Raising a lower bound for paired electrons, a few operators at a time: 8 electrons in 6 orbitals of formamidine

Formamidine (CH₄N₂, SMILES NC=N, with its heavy atoms numbered from the left). Bond lengths in Å: C–N3 1.26; N3–H7 1.02. We keep 8 electrons in 6 localized RHF/cc-pVDZ orbitals, and freeze the other 16. Filled in the mean field: 1 = σ(N3–H7), 2 = sp(N3), 3 = p(N1), 4 = π(C–N3). Empty: 5 = πx*(C–N3), 6 = σ*(N3–H7).

We keep only the states in which every orbital is empty or holds a pair (seniority zero), so that each orbital is a pseudospin. Let b_p remove the pair from orbital p, and n_p = b_p†b_p. Operators on different orbitals commute, b_p b_p = 0 and b_p b_p† = 1 − n_p. Then H = Σ ε_p n_p + Σ_(p<q) [V_pq n_p n_q + K_pq (b_p†b_q + b_q†b_p)], where ε is the energy of a pair, V the repulsion of two pairs and K the exchange integral. It is defined by these rounded values, in millihartree, and any others are zero.
ε1 = −6945, ε2 = −6472, ε3 = −4294, ε4 = −6138, ε5 = −5055, ε6 = −4955
V12 = 1973, V13 = 891, V14 = 1802, V15 = 1562, V16 = 2363, V23 = 835, V24 = 1918, V25 = 1674, V26 = 1935, V34 = 1038, V35 = 1274, V36 = 853, V45 = 1664, V46 = 1725, V56 = 1497
K12 = 32, K13 = 1, K14 = 28, K15 = 18, K16 = 168, K23 = 2, K24 = 40, K25 = 33, K26 = 34, K34 = 9, K35 = 50, K36 = 1, K45 = 134, K46 = 15, K56 = 13

E₀ is the lowest energy of this H for 4 pairs. Leaving out states can only raise the energy, so a lower bound for this H is not one for the whole active space. ⟨H⟩ is linear in the moments, the expectation values of normal-ordered products. As H is real, we can take the state to be real, so that a product and its adjoint have the same moment. Minimizing ⟨H⟩ over all values of the moments that meet a chosen set of necessary conditions is a semidefinite program, and gives a lower bound (the moment or sum-of-squares hierarchy, or bootstrap).

The conditions that we impose are:
- Products of occupations have the moments of some probability distribution over determinants with 4 pairs. Any other moment has the box bounds ±0.5.
- The square O†O has ⟨O†O⟩ ≥ 0 for every real combination O of the operators in a chosen basis, so that their moment matrix ⟨A†B⟩ is positive semidefinite. The basis can hold products of b, b† and n on up to two orbitals. The matrix has a block for each change in the number of pairs: b (with nb), b† (with nb†), b†b (with 1, n and nn), bb and b†b†. A moment enters the program when it first appears in H or in a condition, so a larger basis can bring new unknowns. So we test a candidate on the known part of its matrix, leaving out the operators whose products with it are new moments.

This H is small enough to diagonalize, so we do that first. To make a trial state, we take the main kets of the exact lowest state, and optimize and round their amplitudes. This trial state, which we don't normalize, gives an upper bound. Its kets list the orbitals that hold a pair.
ψ = 100|1 2 3 4⟩ − 15|1 2 3 5⟩ − 9|2 3 4 6⟩ − 3|1 2 4 5⟩ − 2|1 3 4 5⟩ − 2|1 3 4 6⟩
Its energy is U ≈ −15430.358, and its correlation energy, counted from its first ket, is 38. The orbitals hold 1.98, 2.00, 2.00, 1.96, 0.05 and 0.02 electrons, each rounded separately. By the gap we mean U minus the lower bound, and by a gain or loss a rise or fall of the lower bound. We also use E₀ to judge our progress and decide when to stop.

We start with these operators in the basis:
Block b: b1, b2, b3, b4, b5, b6
The bound is then −15523.0.

At each step we look for single operators or small groups that would rule out the current minimizer, and shortlist them, mainly by cheap estimates that use ψ. We try each candidate by solving again, and keep the one that raises the bound most per operator. Those that we show or work through are picked afterwards: the winner, and a sample that favours large gains and violations. Choices are made before rounding, and ties or very near ties are broken arbitrarily. Gains, losses and computed bounds follow from the rounded gaps, so a very small gain or loss shows as zero. Moments, matrix entries, weights and other diagnostics are each rounded from unrounded values, so they can disagree in the last digits, or show as zero when small. Numbers are computed in floating point unless they are called proved. Proved bounds are rounded outwards, and the windows between them come from the printed numbers, as do percentages. By the minimizer we mean the optimal moments, taken near their analytic centre if they aren't unique.

In tables, O combines the new operators, and perhaps some already in the basis, so that its square has a negative average at the minimizer.

Steps 1 to 4, showing only what we keep:
step | gap | add | O | ⟨O†O⟩ | in ψ | gain
1 | 92.6 | n2b4 | b4 − 0.9 n2b4 + 0.4 b2 | −0.23 | 0.17 | 30.0
2 | 62.6 | n1b2 | b2 − 0.9 n1b2 + 0.4 b1 | −0.23 | 0.18 | 24.8
3 | 37.8 | n1b4 | b4 − 0.9 n1b4 + 0.4 b1 | −0.23 | 0.18 | 21.5
4 | 16.30 | n4b2 | b2 + b4 − n2b4 − 0.9 n4b2 | −0.16 | 0.038 | 3.49

The dual solution is a certificate: it writes ⟨H⟩ as the bound plus nonnegative terms, such as weighted squares. A term's slack is its value in ψ, so the slacks add up to the gap and show where the bound, or ψ, falls short. In a tight certificate, an operator's square can therefore have a large weight only if the operator nearly annihilates ψ. A certificate's split into squares isn't unique, so squares that we quote in different places can come from different splits.

Step 5. The gap is 12.81. We try 28 candidates.
Terms with most slack, taking at most one from each block: the square of b2 + 0.98 b6 − 0.97 n1b2 + 0.79 b4 + … with weight 167 has 8.2.
The off-diagonal moments that lower the minimizer's energy most, relative to ψ, are ⟨b3†b4⟩ = −0.5 (0.00 in ψ; coefficient 18 in ⟨H⟩, counting every term with this moment), ⟨b1†b6⟩ = −0.109 (−0.087 in ψ; coefficient 336 in ⟨H⟩), ⟨b1†b2⟩ = −0.09 (0.00 in ψ; coefficient 64 in ⟨H⟩) and ⟨b1†b4⟩ = −0.08 (0.00 in ψ; coefficient 56 in ⟨H⟩).
As a check, we then solve for each operator not yet in block b, with these gains: n1b3 → 0.06; n1b5 → 0.08; n1b6 → 0.18; n2b1 → 3.32; n2b3 → 0.10; n2b5 → 0.08; n2b6 → 0.98; n3b1 → 0.08; n3b2 → 0.05; n3b4 → 1.12; n3b5 → 0.08; n3b6 → 0.06; n4b1 → 2.15; n4b3 → 0.85; n4b5 → 0.00; n4b6 → 1.31; n5b1 → 0.00; n5b2 → 0.00; n5b3 → 0.00; n5b4 → 0.00; n5b6 → 0.00; n6b1 → 0.03; n6b2 → 1.13; n6b3 → 0.00; n6b4 → 1.84; n6b5 → 0.00.
The best of these is also the best of our candidates. We keep n2b1. To see why n2b1 and b1 go together, note that n2b1|1 2 3 4⟩ = b1|1 2 3 4⟩. So this ket of ψ is annihilated by n2b1 − b1. Its square averages to 0.001 in ψ, against 1.0 for n2b1 alone. The new certificate has n2b1 in the square of b1 − n2b1 + 0.55 b2 − 0.53 n1b2 + …, with weight 50.

Step 6. The gap is 9.49. We try 26 candidates, and show 6.
Off the diagonal, the energy is lowered most by ⟨b3†b4⟩ = −0.5 (0.00 in ψ; coefficient 18 in ⟨H⟩), ⟨b1†b6⟩ = −0.104 (−0.087 in ψ; coefficient 336 in ⟨H⟩), ⟨b1†b4⟩ = −0.09 (0.00 in ψ; coefficient 56 in ⟨H⟩) and ⟨b2†b3⟩ = −0.5 (0.00 in ψ; coefficient 4 in ⟨H⟩).
The minimizer has ⟨b3†b4⟩ = −0.5 (0.00 in ψ; coefficient 18 in ⟨H⟩), ⟨n3⟩ = 1, ⟨n4⟩ = 0.98 and ⟨n3n4⟩ = 0.98. For O = n3b4† + n4b3†,
⟨O†O⟩ = [⟨n3⟩ − ⟨n3n4⟩] + [⟨n4⟩ − ⟨n3n4⟩] + 2⟨b3†b4⟩ = 0.02 + 0.00 − 1.00 = −0.98, against 0.03 in ψ.
Adding n3b4† and n4b3† gains 1.06.
Other candidates:
add | O | ⟨O†O⟩ | in ψ | gain
n3b2 | b2 − 0.9 n3b2 + 0.4 b3 | −0.23 | 0.17 | 0.04
n4b1 | b4 − n1b4 + 0.9 b1 − 0.9 n4b1 | −0.14 | 0.026 | 2.21
b4†, n4b3† | b4† + n4b3† | −1.0 | 0.03 | 1.06
n2b3†, n3b2† | n2b3† + n3b2† | −1.0 | <0.01 | 0.04
b1†b4†, b1†b6† | b1†b4† − b1†b6† | −0.019 | 0 | 2.30
We keep n4b1.

Step 7. The gap is 7.28. We try 25 candidates, and show 9.
Terms with most slack: the square of b5 + 0.67 b6 + 0.51 b4 − 0.37 n1b4 + … with weight 469 has 2.5; 2.1(0.5 + ⟨b3†b4⟩) has 1.1.
The minimizer has ⟨b2†b3⟩ = −0.5 (0.00 in ψ; coefficient 4 in ⟨H⟩), ⟨n2⟩ = 1.00, ⟨n3⟩ = 1 and ⟨n2n3⟩ = 1.00. For O = n2b3† + n3b2†,
⟨O†O⟩ = [⟨n2⟩ − ⟨n2n3⟩] + [⟨n3⟩ − ⟨n2n3⟩] + 2⟨b2†b3⟩ = 0.00 + 0.00 − 1.00 = −1.00, against less than 0.01 in ψ.
Adding n2b3† and n3b2† gains 0.04. The new minimizer satisfies this square mainly by moving ⟨b2†b3⟩ from −0.5 to 0.
Other candidates:
add | O | ⟨O†O⟩ | in ψ | gain
b3†b1, b4†b1 | b3†b1 + b4†b1 | −1.0 | 0.03 | 1.03
n1b6 | b6 − 0.6 n1b6 + 0.1 b1 | −0.0090 | 0.00039 | 1.90
n1b6, n2b6, n4b6 | n4b6 + 0.8 n2b6 − 0.3 n1b6 + 0.2 b1 | −0.030 | 0.0025 | 1.93
n2b3 | b3 − 0.9 n2b3 + 0.5 n4b2 | −0.25 | 0.26 | 0.04
n3b2 | b2 − 0.9 n3b2 + 0.4 b3 | −0.23 | 0.17 | 0.04
n3b4 | b4 − 0.9 n3b4 + 0.4 b3 | −0.23 | 0.17 | 1.07
b3†, n3b4† | b3† + n3b4† | −1.0 | 0.03 | 1.07
b4†, n4b3† | b4† + n4b3† | −1.0 | 0.03 | 1.07
We keep n1b6. The new certificate has n1b6 in the square of n1b6 − 0.96 b6 − 0.09 b1 + 0.03 n1b4 + …, with weight 406.

Step 8. The gap is 5.38. We try 26 candidates, and show 9.
Terms with most slack: the square of b5 + 0.41 b6 + 0.22 b4 + 0.1 b1 + … with weight 742 has 2.0; 1.9(0.5 + ⟨b3†b4⟩) has 1.0; 543⟨n1n2n4n5⟩ has 0.5.
(a) The minimizer has ⟨b3†b4⟩ = −0.5 (0.00 in ψ; coefficient 18 in ⟨H⟩), ⟨n3⟩ = 1, ⟨n4⟩ = 0.98 and ⟨n3n4⟩ = 0.98. For O = n3b4† + n4b3†,
⟨O†O⟩ = [⟨n3⟩ − ⟨n3n4⟩] + [⟨n4⟩ − ⟨n3n4⟩] + 2⟨b3†b4⟩ = 0.02 + 0.00 − 1.00 = −0.98, against 0.03 in ψ.
Adding n3b4† and n4b3† gains 1.00.
(b) The minimizer has ⟨b2†b3⟩ = −0.5 (0.00 in ψ; coefficient 4 in ⟨H⟩), ⟨n2⟩ = 1.00 and ⟨n2n3⟩ = 1.00. For O = n2b3† + n3b2†,
⟨O†O⟩ = [⟨n2⟩ − ⟨n2n3⟩] + [⟨n3⟩ − ⟨n2n3⟩] + 2⟨b2†b3⟩ = 0.00 + 0.00 − 1.00 = −1.00, against less than 0.01 in ψ.
Adding n2b3† and n3b2† gains 0.02. The new minimizer satisfies this square mainly by moving ⟨b2†b3⟩ from −0.5 to 0.
(c) For O = b4 − 0.9 n3b4 + 0.4 b3,
⟨O†O⟩ = ⟨n4⟩ + 0.81⟨n3n4⟩ + 0.16⟨n3⟩ − 1.8⟨n3n4⟩ + 0.8⟨b3†b4⟩ = 0.98 + 0.79 + 0.16 − 1.76 − 0.40 = −0.23, against 0.17 in ψ.
Adding n3b4 would bring in 7 new moments. It gains 0.99.
Gains from other candidates: b3†b2 and b4†b2 → 0.97; n1b3 → 0.09; n3b1 → 0.10; n4b3 → 0.68; b3† and b4† → 1.00; b4† and n4b3† → 1.00.
We keep n3b4. Note that n3b4|1 2 3 4⟩ = b4|1 2 3 4⟩. So this ket of ψ is annihilated by n3b4 − b4. Its square averages to 0.001 in ψ, against 1.0 for n3b4 alone. The new certificate has n3b4 in the square of n3b4 − 0.99 b4 + …, with weight 352.

Step 9. The gap is 4.39. We try 24 candidates.
Off the diagonal, the energy is lowered most by ⟨b4†b5⟩ = −0.155 (−0.145 in ψ; coefficient 268 in ⟨H⟩), ⟨b3†b5⟩ = −0.050 (−0.029 in ψ; coefficient 100 in ⟨H⟩), ⟨b2†b3⟩ = −0.5 (0.00 in ψ; coefficient 4 in ⟨H⟩) and ⟨b1†b5⟩ = −0.05 (0.00 in ψ; coefficient 36 in ⟨H⟩).
As a check, we then solve for each operator not yet in block b, with these gains: n1b3 → 0.08; n1b5 → 0.12; n2b3 → 0.03; n2b5 → 0.01; n2b6 → 0.02; n3b1 → 0.10; n3b2 → 0.03; n3b5 → 0.41; n3b6 → 0.07; n4b3 → 0.01; n4b5 → 0.10; n4b6 → 0.04; n5b1 → 0.00; n5b2 → 0.00; n5b3 → 0.00; n5b4 → 0.00; n5b6 → 0.00; n6b1 → 0.01; n6b2 → 0.01; n6b3 → 0.00; n6b4 → 0.38; n6b5 → 0.00.
The best of these is also the best of our candidates. We keep n3b5. Note that n3b5|1 2 3 5⟩ = b4|1 2 3 4⟩. These kets have amplitudes −15 and 100 in ψ, so they cancel in n3b5 + 0.15 b4. Its square averages to 0.00060 in ψ, against 0.022 for n3b5 alone. The new certificate has n3b5 in the square of b5 − n3b5 − 0.2 b4 + 0.2 n3b4 + …, with weight 338.

Step 10. The gap is 3.98. We try 27 candidates, and show 8.
Terms with most slack: the square of b5 + 0.61 b6 + 0.53 b4 − 0.18 n2b4 + … with weight 557 has 1.9.
(a) The minimizer has ⟨b2†b3⟩ = −0.5 (0.00 in ψ; coefficient 4 in ⟨H⟩), ⟨n2⟩ = 1.00 and ⟨n2n3⟩ = 1.00. For O = b2† + n2b3†,
⟨O†O⟩ = [1 − ⟨n2⟩] + [⟨n2⟩ − ⟨n2n3⟩] + 2⟨b2†b3⟩ = 0.00 + 0.00 − 1.00 = −1.00, against less than 0.01 in ψ.
Adding b2† and n2b3† gains 0.39.
(b) The minimizer has ⟨n3⟩ = 1.00. For O = n2b3† + n3b2†,
⟨O†O⟩ = [⟨n2⟩ − ⟨n2n3⟩] + [⟨n3⟩ − ⟨n2n3⟩] + 2⟨b2†b3⟩ = 0.00 + 0.00 − 1.00 = −1.00, against less than 0.01 in ψ.
Adding n2b3† and n3b2† gains 0.39.
(c) For O = b2 − 0.9 n3b2 + 0.4 b3,
⟨O†O⟩ = ⟨n2⟩ + 0.81⟨n2n3⟩ + 0.16⟨n3⟩ − 1.8⟨n2n3⟩ + 0.8⟨b2†b3⟩ = 1.00 + 0.81 + 0.16 − 1.80 − 0.40 = −0.23, against 0.17 in ψ.
Adding n3b2 would bring in 4 new moments. It gains 0.44.
Gains from other candidates: b2†b1, n2 and b3†b1 → 0.42; b2†b1 and b3†b1 → 0.32; n2b3 → 0.40; b2† and b3† → 0.38; b3† and n3b2† → 0.39.
We keep n3b2.

Step 11. The gap is 3.54. We try 24 candidates, and show 7.
The minimizer has ⟨n2n3n5⟩ = 0.0263 (0.022 in ψ), ⟨n5⟩ = 0.0273, ⟨n2n4⟩ = 0.97, ⟨n2n5⟩ = 0.02699, ⟨n3n5⟩ = 0.0263, ⟨n4b2†b5⟩ = −0.038 and ⟨n3n4b2†b5⟩ = −0.038. For O = n2b5 − 0.6 b5 − 0.5 n3b5 − 0.04 n4b2,
⟨O†O⟩ = ⟨n2n5⟩ + 0.36⟨n5⟩ + 0.25⟨n3n5⟩ + 0.0016⟨n2n4⟩ − 1.2⟨n2n5⟩ − ⟨n2n3n5⟩ + 0.6⟨n3n5⟩ + 0.048⟨n4b2†b5⟩ + 0.04⟨n3n4b2†b5⟩ = 0.04495 (diagonal) − 0.04625 (cross terms) = −0.00130, against 0.00069 in ψ.
Adding n2b5 would bring in 5 new moments. It gains 0.12.
Other candidates:
add | O | ⟨O†O⟩ | in ψ | gain
b1†b2, b3†b2 | b1†b2 + b3†b2 | −1.0 | 0.01 | 0.10
n1b3 | b3 − 0.9 n1b3 + 0.5 n4b1 | −0.24 | 0.26 | 0.10
n6b4 | b6 + 0.86 n1b4 − 0.85 b4 + 0.8 n6b4 + 0.1 n4b1 | −0.0010 | 0.00087 | 0.33
n1b3†, n3b1† | n1b3† + n3b1† | −1.0 | 0.01 | 0.10
n3b1†, n2b3† | n3b1† + n2b3† | −1.0 | 0.01 | 0.10
b1†b4†, b1†b6† | b1†b4† − b1†b6† | −0.0027 | 0 | 0.35
We keep n6b4.

Step 12. The gap is 3.21. We try 24 candidates, and show 9.
(a) The minimizer has ⟨n6b1†b4⟩ = −0.011 (0.000 in ψ; coefficient 0 in ⟨H⟩), ⟨n1n4⟩ = 0.97, ⟨n1n6⟩ = 0.001, ⟨n4n6⟩ = 0.009, ⟨n1b4†b6⟩ = −0.01 and ⟨n4b1†b6⟩ = −0.09. For O = b1b6 + b4b6 + 0.1 b1b4,
⟨O†O⟩ = ⟨n1n6⟩ + ⟨n4n6⟩ + 0.01⟨n1n4⟩ + 2⟨n6b1†b4⟩ + 0.2⟨n1b4†b6⟩ + 0.2⟨n4b1†b6⟩ = 0.001 + 0.009 + 0.010 − 0.022 − 0.002 − 0.018 = −0.022, against 0.0009 in ψ.
Adding b1b4, b1b6 and b4b6 gains 0.27.
(b) The minimizer has ⟨b1†b3⟩ = −0.5 (0.00 in ψ; coefficient 2 in ⟨H⟩), ⟨n1⟩ = 0.99 and ⟨n1n3⟩ = 0.99. For O = b1† + n1b3†,
⟨O†O⟩ = [1 − ⟨n1⟩] + [⟨n1⟩ − ⟨n1n3⟩] + 2⟨b1†b3⟩ = 0.01 + 0.00 − 1.00 = −0.99, against 0.01 in ψ.
Adding b1† and n1b3† gains 0.11.
Gains from other candidates: b1†b2 and b3†b2 → 0.10; n3b1 → 0.13; n4b5 → 0.18; n6b1 → 0.21; n6b3 → 0.00; b3† and n3b1† → 0.11; n1b3† and n3b1† → 0.11.
We keep n6b1. The new certificate has n6b1 in the square of n1b6 − 0.31 n6b1 − 0.16 n2b1 + 0.15 n1b4 + …, with weight 1064.

Step 13. The gap is 2.995. We try 22 candidates, and show 8.
Off the diagonal, the energy is lowered most by ⟨b4†b5⟩ = −0.153 (−0.145 in ψ; coefficient 268 in ⟨H⟩), ⟨b2†b5⟩ = −0.038 (−0.019 in ψ; coefficient 66 in ⟨H⟩) and ⟨b1†b6⟩ = −0.0904 (−0.0872 in ψ; coefficient 336 in ⟨H⟩).
add | O | ⟨O†O⟩ | in ψ | gain
n1b3 | b3 − 0.9 n1b3 + 0.5 n2b1 | −0.23 | 0.27 | 0.114
n2b3 | b3 − n2b3 + 0.8 n3b2 − 0.8 n4b2 | −0.067 | 0.014 | 0.026
n5b1 | b5 − 0.9 b1 + 0.9 n4b1 + 0.8 n5b1 + 0.16 n1b4 + 0.04 n1b2 | −0.0021 | 0.0025 | 0.002
n6b2 | n6b2 − 0.9 n2b4 + 0.9 n3b4 − 0.8 b2 + 0.8 n1b2 | −0.0033 | 0.0016 | 0.154
b3†, n3b1† | b3† + n3b1† | −1.0 | 0.01 | 0.110
n1b3†, n3b1† | n1b3† + n3b1† | −1.0 | 0.01 | 0.111
b1b2, b1b6, b2b6 | b1b6 + b2b6 + 0.1 b1b2 | −0.0073 | 0.00032 | 0.244
b1†b6†, b3†b6† | b1†b6† + b3†b6† | −1.0 | <0.01 | 0.111
We keep n6b2. The new certificate has n6b2 in the square of n1b6 + 0.27 b2 − 0.26 n6b2 − 0.26 n1b2 + …, with weight 783.

Step 14. The gap is 2.841. We try 20 candidates, and show 9.
Terms with most slack: the square of b5 + 0.56 b4 + 0.31 b6 − 0.14 n1b4 + … with weight 697 has 1.5.
(a) The minimizer has ⟨b1†b3⟩ = −0.5 (0.00 in ψ; coefficient 2 in ⟨H⟩), ⟨n1⟩ = 0.99, ⟨n3⟩ = 1.00 and ⟨n1n3⟩ = 0.99. For O = b1 − 0.9 n3b1 + 0.4 b3,
⟨O†O⟩ = ⟨n1⟩ + 0.81⟨n1n3⟩ + 0.16⟨n3⟩ − 1.8⟨n1n3⟩ + 0.8⟨b1†b3⟩ = 0.99 + 0.80 + 0.16 − 1.78 − 0.40 = −0.23, against 0.17 in ψ.
Adding n3b1 would bring in the new moment ⟨n3b1†b6⟩. It gains 0.151.
(b) The minimizer has ⟨b2†b4⟩ = −0.003 (0.003 in ψ; coefficient 80 in ⟨H⟩) and ⟨b2†b5⟩ = −0.038 (−0.019 in ψ; coefficient 66 in ⟨H⟩). For A = b2†b6†, B = b4†b6† and C = b5†b6†,
⟨A†A⟩ = 1 − ⟨n2⟩ − ⟨n6⟩ + ⟨n2n6⟩ = 0.000
⟨A†B⟩ = ⟨b2†b4⟩ − ⟨n6b2†b4⟩ = −0.003, ⟨B†B⟩ = 1 − ⟨n4⟩ − ⟨n6⟩ + ⟨n4n6⟩ = 0.025
⟨A†C⟩ = ⟨b2†b5⟩ − ⟨n6b2†b5⟩ = −0.039, ⟨B†C⟩ = ⟨b4†b5⟩ − ⟨n6b4†b5⟩ = −0.151, ⟨C†C⟩ = 1 − ⟨n5⟩ − ⟨n6⟩ + ⟨n5n6⟩ = 0.97
So O = A + 0.8B + 0.2C has ⟨O†O⟩ = −0.014, against 0.0035 in ψ.
Adding b2†b6†, b4†b6† and b5†b6† gains 0.508.
Gains from other candidates: n1b3 → 0.128; n4b3 → 0.107; n4b5 → 0.165; b1† and n1b3† → 0.120; n1b3† and n3b1† → 0.120; b1b2, b1b6 and b2b6 → 0.228; b1†b6† and b3†b6† → 0.121.
We keep b2†b6†, b4†b6† and b5†b6†. Note that b4†b6†|1 2 3 5⟩ = b5†b6†|1 2 3 4⟩. These kets have amplitudes −15 and 100 in ψ, so they cancel in b4†b6† + 0.15 b5†b6†. Its square averages to 0 in ψ, against 0.022 for b4†b6† alone. The new certificate has b5†b6† in the square of b2†b6† + 0.35 b4†b6† + 0.08 b5†b6†, with weight 144, and its cross terms with b5†b6† supply 22 of the coefficient 66 of ⟨b2†b5⟩ in ⟨H⟩.

Step 15. The gap is 2.333. We try 28 candidates, and show 10.
Slack in each block or other part of the certificate, leaving out any that rounds to zero: box bounds 0.10, determinants 0.05, b 2.18.
(a) The minimizer has ⟨n6b2†b3⟩ = 0.062 (0.00 in ψ; coefficient 0 in ⟨H⟩), ⟨n2⟩ = 1.00, ⟨n3⟩ = 1.00, ⟨n6⟩ = 0.009, ⟨n2n6⟩ = 0.01, ⟨n3n6⟩ = 0.01 and ⟨b2†b3⟩ = −0.003. For O = b2†b6† + b3†b6†,
⟨O†O⟩ = [1 − ⟨n2⟩ − ⟨n6⟩ + ⟨n2n6⟩] + [1 − ⟨n3⟩ − ⟨n6⟩ + ⟨n3n6⟩] + 2[⟨b2†b3⟩ − ⟨n6b2†b3⟩] = 0.001 + 0.001 − 0.130 = −0.128, against 0.002 in ψ.
Adding b3†b6† would bring in the new moment ⟨n6b3†b5⟩. It gains 0.072.
(b) The minimizer has ⟨b1†b3⟩ = −0.5 (0.00 in ψ; coefficient 2 in ⟨H⟩), ⟨n1⟩ = 0.99, ⟨n1n6⟩ = 0.00 and ⟨n6b1†b3⟩ = −0.02. For O = b1†b6† + b3†b6†,
⟨O†O⟩ = [1 − ⟨n1⟩ − ⟨n6⟩ + ⟨n1n6⟩] + [1 − ⟨n3⟩ − ⟨n6⟩ + ⟨n3n6⟩] + 2[⟨b1†b3⟩ − ⟨n6b1†b3⟩] = 0.00 + 0.00 − 0.96 = −0.96, against less than 0.01 in ψ.
Adding b1†b6† and b3†b6† would bring in the new moment ⟨n6b3†b5⟩. They gain 0.545, and separately they gain 0.076 and 0.072.
Gains from other candidates: b1†b2 and b3†b2 → 0.149; n1b3 → 0.187; n3b1 → 0.200; n6b3 → 0.052; b1† and b3† → 0.166; b1† and n1b3† → 0.167; b3† and n3b1† → 0.166; n1b3† and n3b1† → 0.167.
We keep b1†b6† and b3†b6†.

Steps 16 to 18, showing only what we keep:
step | gap | add | O | ⟨O†O⟩ | in ψ | gain
16 | 1.788 | n6b3 | n6b3 + 0.7 n6b4 + 0.6 b5 | −0.074 | 0.021 | 0.388
17 | 1.400 | n6b5 | n6b5 + 0.2 n6b4 + 0.1 n6b3 | −0.00016 | 0.00041 | 0.156
18 | 1.244 | b1b2, b1b6, b2b6 | b1b6 + 0.9 b2b6 + 0.1 b1b2 | −0.0054 | 0.00023 | 0.195

With 23 operators added, the bound is −15431.407 and the gap is 1.049. We stop here, because little is left to gain in this way.

Gains from completing one block: b†b → 0.294; b → 0.123; b† → 0.294; bb → 0.135; b†b† → 0.153.
Putting every allowed operator into the basis would leave a gap of 0.755.

For a proof in whole numbers, we take the conditions that we chose, and leave out operators or split blocks wherever that loses little. We then search for whole numbers near their sum-of-squares certificate for 40⟨H⟩, by lattice reduction and simulated annealing, having found nothing good enough for 20⟨H⟩. Each Gram matrix Z below is given by its lower triangle. It is positive semidefinite, since in Gaussian elimination every pivot is positive, and so Σ Z_AB ⟨A†B⟩ ≥ 0.

n1b6: 107932
b6: −66442 70032
n6b5: 0 −520 33164
b4: −408 600 −164 14206
n6b1: 5539 −6815 774 307 8369
n2b4: 0 0 0 −8177 213 5202
n6b4: 344 −662 5530 −5404 606 2644 3555
n1b4: 891 −483 0 −6009 −543 2979 2733 3037
b2: −237 1360 −39 −5 −3003 175 −560 −151 2115
n1b2: 1029 −1276 0 −20 2977 −154 560 171 −2091 2085
b1: −6914 6720 −55 52 1959 120 155 −166 −1206 1204 2069
n6b2: 448 −1320 1357 2228 1220 −1685 −63 −560 −1419 1394 469 1658
n2b1: 863 −337 0 −4 −2582 −116 −213 126 1330 −1320 −1457 −590 1427
b5: 0 520 −1055 162 −55 0 −168 0 39 0 56 −37 0 1053
n6b3: 0 −41 2042 −7 43 0 367 0 −2 0 −4 82 0 −43 164
b3: 0 40 −43 7 −3 0 −7 0 2 0 4 −2 0 44 −2 2
Pivots: 107932, 29131, 33155, 14200, 7662, 469, 64, 13, 783, 0.08, 386, 21, 0.15, 1.1, 18, 0.14

b1b6: 6572
b2b6: 3800 2824
b1b2: 484 337 41
Pivots: 6572, 627, 0.15

b1†b6†: 64578
b3†b6†: 36 54708
b2†b6†: 2486 78 40560
b4†b6†: 1068 353 1605 33282
b5†b6†: 664 1956 1281 5198 907
Pivots: 64578, 54708, 40464, 33202, 0.07

Subtract the averages of all these from 40⟨H⟩. For example, these coefficients of 40⟨H⟩ split as follows:
⟨b1†b2⟩: 2560 = −2412 (b) + 4972 (b†b†)
⟨b1†b6⟩: 13440 = 13440 (b)
⟨b2†b4⟩: 3200 = −10 (b) + 3210 (b†b†)
⟨b2†b5⟩: 2640 = 78 (b) + 2562 (b†b†)
⟨b2†b6⟩: 2720 = 2720 (b)
⟨b3†b4⟩: 720 = 14 (b) + 706 (b†b†)
⟨b3†b5⟩: 4000 = 88 (b) + 3912 (b†b†)
⟨b4†b5⟩: 10720 = 324 (b) + 10396 (b†b†)
The part of the remainder that has only occupations is −194035 − 215291⟨n1⟩ − 220435⟨n2⟩ − 117054⟨n3⟩ − 226444⟨n4⟩ − 202346⟨n5⟩ − 74197⟨n6⟩ + 82463⟨n1n2⟩ + 35640⟨n1n3⟩ + 81061⟨n1n4⟩ + 62480⟨n1n5⟩ + 36035⟨n1n6⟩ + 33400⟨n2n3⟩ + 87872⟨n2n4⟩ + 66960⟨n2n5⟩ + 35196⟨n2n6⟩ + 41520⟨n3n4⟩ + 50960⟨n3n5⟩ − 20748⟨n3n6⟩ + 66560⟨n4n5⟩ + 42971⟨n4n6⟩ + 27919⟨n5n6⟩ − 5958⟨n1n2n4⟩ + 2376⟨n1n2n6⟩ − 5466⟨n1n4n6⟩ − 5288⟨n2n4n6⟩.
Its lowest values on determinants are −617261 on n1n2n3n4, −617258 on n1n2n3n5, −617242 on n2n3n4n6, −617113 on n1n2n4n5, −616949 on n1n3n4n5 and −616650 on n1n2n3n6.
Every other moment cancels.
So E₀ ≥ −617261/40. The computed bound was −15431.407, so this shorter proof gives up 0.118.

With the trial state, we have proved −15431.525 ≤ E₀ ≤ −15430.358, a window of 1.167, or 3.1% of ψ's correlation energy. Our earlier diagonalization gave E₀ ≈ −15431.114, so the lower bound is off by 0.411 and the upper by 0.756.